Lowest level of a polyomino of 14 squares with free and repulsive walls

· A B · ·
C D E F G
H I J K ·
L M N · ·

In the union of these 14 unit squares, a particle has the energy ∫|∇ψ|² + ∮αψ², so that ∂ψ/∂n + αψ = 0 on the boundary. Here α = 1 along the right of N; and α = 0 (free, or Neumann) on every other wall. Bound the lowest eigenvalue λ, in the continuum. Also bound s = ∫ψ² over the wall with α = 1, for the normalized ground state.

Bounds are rounded outwards (lower ones down, upper ones up). Gaps and the bounds on s come from the printed numbers.

A constant ψ gives λ ≤ (1×1)/14 = 1/14. Along a straight run of squares, the energy per unit probability is at least the lowest level of an interval with the same length and end coefficients.

direction | runs | length | α at the ends | level ≥
along x | AB | 2 | 0, 0 | 0
along x | CDEFG | 5 | 0, 0 | 0
along x | HIJK | 4 | 0, 0 | 0
along x | LMN | 3 | 0, 1 | 0.1579
along y | ADIM, BEJN | 4 | 0, 0 | 0
along y | CHL | 3 | 0, 0 | 0
along y | FK | 2 | 0, 0 | 0
along y | G | 1 | 0, 0 | 0

No square's two runs are cheaper than A's, so slicing gives only λ ≥ 0.

From above, try a piecewise bilinear ψ with these corner values:

 · 20 20 20  ·  ·
20 20 20 19 19 19
19 19 18 18 18 19
19 18 16 14 17  ·
19 18 16  8  ·  ·

Summed over A to N, ∫|∇ψ|² = (0 + 4 + 6 + 16 + 16 + 6 + 4 + 4 + 28 + 64 + 60 + 6 + 24 + 240)/6 = 239/3 and ∫ψ² = (14400 + 14044 + 13692 + 13348 + 12664 + 12324 + 12658 + 12658 + 11356 + 9832 + 10128 + 12324 + 10416 + 6672)/36 = 41629/9. The integral of ψ² is 124 where α = 1. So λ ≤ 1833/41629 ≤ 0.04404.

Hersch's method gives each shared edge its own number p, and adds p∫ψ² over that edge to the energy on one side and −p∫ψ² on the other, which changes nothing in total. Each square then separates into intervals with these Robin coefficients at their ends (α at walls), and λ is at least the lowest square's level. The table gives each interval's two coefficients and its ground state, with rounded constants and coordinates measured within the square, and adds up the exact levels, each rounded down.

square | x ends: ground state | y ends: ground state | level ≥
A | (0, 0.001): cos(0.0316x) | (0.036, 0): cos(0.189(1−y)) | 0.0009 + 0.0355 = 0.0364
B | (−0.001, 0): cosh(0.0316(1−x)) | (0.038, 0): cos(0.194(1−y)) | −0.0011 + 0.0375 = 0.0364
C | (0, 0.002): cos(0.0447x) | (0.034, 0): cos(0.183(1−y)) | 0.0019 + 0.0336 = 0.0355
D | (−0.002, 0.002): exp(−0.002x) | (0.075, −0.036): cos(0.189y − 0.38) | −0.0001 + 0.0358 = 0.0357
E | (−0.002, 0.002): exp(−0.002x) | (0.078, −0.038): cos(0.191y − 0.39) | −0.0001 + 0.0365 = 0.0364
F | (−0.002, −0.037): cosh(0.199x − 0.010) | (0.077, 0): cos(0.274(1−y)) | −0.0395 + 0.0750 = 0.0355
G | (0.037, 0): cos(0.191(1−x)) | (0, 0): 1 | 0.0365
H | (0, 0.041): cos(0.201x) | (0.031, −0.034): cosh(0.0637y + 0.53) | 0.0404 − 0.0041 = 0.0363
I | (−0.041, 0.09): cos(0.211x + 0.19) | (0.072, −0.075): cosh(0.0917y + 1.1) | 0.0445 − 0.0085 = 0.0360
J | (−0.09, −0.12): cosh(0.463x − 0.20) | (0.384, −0.078): cos(0.500y − 0.65) | −0.2140 + 0.2501 = 0.0361
K | (0.12, 0): cos(0.340(1−x)) | (0, −0.077): cosh(0.281y) | 0.1153 − 0.0791 = 0.0362
L | (0, 0.069): cos(0.260x) | (0, −0.031): cosh(0.177y) | 0.0674 − 0.0314 = 0.0360
M | (−0.069, 0.197): cos(0.331x + 0.21) | (0, −0.072): cosh(0.272y) | 0.1096 − 0.0738 = 0.0358
N | (−0.197, 1): cos(0.689x + 0.28) | (0, −0.384): cosh(0.662y) | 0.4747 − 0.4386 = 0.0361

Hence λ ≥ 0.0355, set by C and F. Subdividing tightens this. Each row below uses the optimal p on its grid for the lower bound, and Rayleigh–Ritz with piecewise biquadratic functions for the upper one. Graded parts grow as 1:3:5:… from both ends.

parts per side | numbers p | functions | lower | upper | gap/upper | time
1 | 19 | 75 | 0.0361 | 0.0401 | 10% | 10 ms
2 equal | 94 | 261 | 0.0379 | 0.0397 | 4.5% | 20 ms
4 graded | 412 | 969 | 0.03888 | 0.03937 | 1.2% | 40 ms
8 graded | 1720 | 3729 | 0.03919 | 0.03933 | 0.36% | 0.1 s
16 graded | 7024 | 14625 | 0.039282 | 0.039316 | 0.086% | 0.6 s

If α = 1 is changed to β, the old ground state shows that the new level is at most 0.039316 + (β − 1)s.

β | lower | upper | hence
0.5 | 0.025319 | 0.025342 | s ≤ 0.0280
0.9 | 0.036991 | 0.037042 | s ≤ 0.0233
1.1 | 0.041335 | 0.041402 | s ≥ 0.0201
1.5 | 0.048150 | 0.048246 | s ≥ 0.0176

The best biquadratic trial state has s = 0.0218.